Sums of squares for the gap of a qubit chain with a matrix-product ground state

On an infinite chain with the states |0⟩, |1⟩, Ω has amplitudes ⋯A(s₁)A(s₂)⋯, where
A(0) = [[1,1], [−1,0]]
A(1) = [[2,1], [3,2]]
In H = Σhᵢ, each h projects 3 adjacent sites on the kernel of their density matrix in Ω. Bound the bulk gap Δ.

All bounds are rounded outwards (lower ones down, upper ones up). The percentage width comes from the printed bounds, as does the percentage after “at least”, which is rounded down.

The entries of A(s₁)A(s₂)A(s₃) give the 3-site states that occur in Ω:
(1,1): −|000⟩ + 3|001⟩ + 2|010⟩ + 19|011⟩ − |100⟩ + 8|101⟩ + 3|110⟩ + 26|111⟩
(1,2): 2|001⟩ + 5|010⟩ + 11|011⟩ + |100⟩ + 5|101⟩ + 7|110⟩ + 15|111⟩
(2,1): −5|001⟩ − |010⟩ − 7|011⟩ − 2|100⟩ + 11|101⟩ + 5|110⟩ + 45|111⟩
(2,2): −|000⟩ − 3|001⟩ − 2|010⟩ − 4|011⟩ + |100⟩ + 7|101⟩ + 12|110⟩ + 26|111⟩
They span 4 of 8 dimensions. Products of length 2 span all 2×2 matrices and 3 sites have exactly 4 zero-energy states. So on any longer stretch those differ only by their end indices, and Ω is the infinite chain's only one. The range of h is the orthogonal complement, spanned by these orthogonal vectors (squared norms in brackets):
φ₁ = 4|000⟩ − |010⟩ + 4|101⟩ − |111⟩ (34)
φ₂ = 4|001⟩ − |011⟩ − 4|100⟩ + |110⟩ (34)
φ₃ = 4|000⟩ − 14|001⟩ + |010⟩ + 4|011⟩ − 14|100⟩ − 4|101⟩ + 4|110⟩ − |111⟩ (458)
φ₄ = 14|000⟩ + 4|001⟩ − 4|010⟩ + |011⟩ + 4|100⟩ − 14|101⟩ + |110⟩ + 4|111⟩ (458)

The transfer map E(X) = ΣA(s)XA(s)ᵀ is [[5,3,3,2], [5,4,2,2], [5,2,4,2], [10,6,6,4]] on X₁₁,X₁₂,X₂₁,X₂₂. From x²(x − 2)(x − 15) = 0 its top eigenvalue is λ = 15, with left eigenvector L = [[5,3], [3,2]] and right R = [[1,1], [1,2]]. The next in modulus is 2, so the correlation length is 0.496.

Upper bound. Superpose, with phases zˣ = e^(ikx), the states in which site x has B in place of A, where B(0) = 3e₁₁ + e₁₂, B(1) = 0 in matrix units eᵢⱼ. A term of H feels only the copies with B under it, and each φ contributes:
φ | N = ⟨φ|BAA + zABA + z²AAB⟩ | tr(N†LNR)/‖φ‖²
φ₁ | (−8+80z−15z²)e₁₁ + (−1+52z−5z²)e₁₂ + (100z−6z²)e₂₁ + (48z−2z²)e₂₂ | 284939/34 − (40480/17) cos k + (1147/17) cos 2k
φ₂ | (19+20z+9z²)e₁₁ + (13−4z+3z²)e₁₂ + (−60z+24z²)e₂₁ + (−56z+8z²)e₂₂ | 18053/17 − (21680/17) cos k + (5499/17) cos 2k
φ₃ | (−50−246z+57z²)e₁₁ + (−19−182z+19z²)e₁₂ + (−74z+84z²)e₂₁ + (−128z+28z²)e₂₂ | 4348.6 − 1007.6 cos k − (52805/229) cos 2k
φ₄ | (55−172z−27z²)e₁₁ + (43−54z−9z²)e₁₂ + (−418z+30z²)e₂₁ + (−236z+10z²)e₂₂ | 4931.1 − 1356.9 cos k − (6525/229) cos 2k
The sum 18722 − 6021 cos k + 131.9 cos 2k, over λ³tr(LR) = 50625, is the energy per site: 0.2535 at k = 0. Less their component 11/75 along Ω, copies 0,1,2,3 sites apart overlap by 668/1875, −0.00788, 52/50625, 0.000137, and the Fourier sum of all overlaps is the squared norm per site, 0.3429. So Δ ≤ 0.740. The single mode Σₓe^(ikx)(Oₓ − ⟨O⟩)Ω with O = |0⟩⟨1| and k = 0 gives 0.744. Optimizing B on 1, 2, 3, 4, 5, 6 sites (4, 8, 16, 32, 64, 128 parameters, 0.06 s) gives Δ ≤ 0.737992, 0.737992, 0.737992, 0.737992, 0.737992, 0.737992 at k = 0.

A short certificate, checked exactly, is M = (1/2){h₁,h₂} + (1/2){h₂,h₃} + {h₁,h₃} + (15/229)h₁ + (30/229)h₂ + (15/229)h₃ ≥ 0, with h² = h. The anticommutators have total weight 1 at each distance up to 2, as in H², and farther terms commute and have products ≥ 0. So the translates of M add up to at most H² − (169/229)H, and Δ ≥ 169/229.

Lower bounds. Let εₘ be the least nonzero level of m consecutive terms with open ends. Terms more than 2 apart commute, so their products are ≥ 0, and ‖h‖ ≤ 1. Squaring the block and adding its translates, as Knabe did, then gives Δ ≥ (mεₘ − 2²)/(m − 2). Gosset and Mozgunov's weights j(m + 1 − j) on the terms give (16/13)(ε₇ − 31/48) at m = 7. More flexibly, a semidefinite program makes Σᵢⱼhᵢhⱼ/(m − |i − j|) − γΣhᵢ/m + Y⊗1 − 1⊗Y ≥ 0 on the block, where Y acts on the excited states of m − 1 terms, within each class of strings that they connect. Over all translates Y cancels and only distant products are missing, so H² ≥ γH and Δ ≥ γ.
m | largest matrix | εₘ ≥ | Knabe | Gosset–Mozgunov | unknowns in Y | γ | seconds
3 | 32 | 0.8147 | none | none | 78 | 0.737991 | 0.02
4 | 64 | 0.7880 | none | none | – | not run | <0.01
5 | 128 | 0.7730 | none | none | – | not run | <0.01
6 | 256 | 0.7639 | 0.145 | none | – | not run | 0.02
7 | 512 | 0.7579 | 0.261 | 0.137 | – | not run | 0.1

What mattered at m = 3. Each version of that inequality is limited by a worst block state (uncertified), whose products at distance 0, 1, … add up to about the best γ, in units of its energy. With Y = 0 it has 25, 50, 25% of its energy on successive terms (averaged over degenerate states), whereas Y forces equal shares.
version | products by distance | γ
Y = 0 | 1.000, −0.278, ≈0 | 0.722
full | 1.000, −0.262, ≈0 | 0.737991

So 169/229 ≤ Δ ≤ 0.737992, a width of under 0.001% of the upper bound. The level ε₇ exceeds Δ by at least 2.6%. A ring of 14 sites has gap 0.738 (uncertified), but these bounds are for the infinite chain.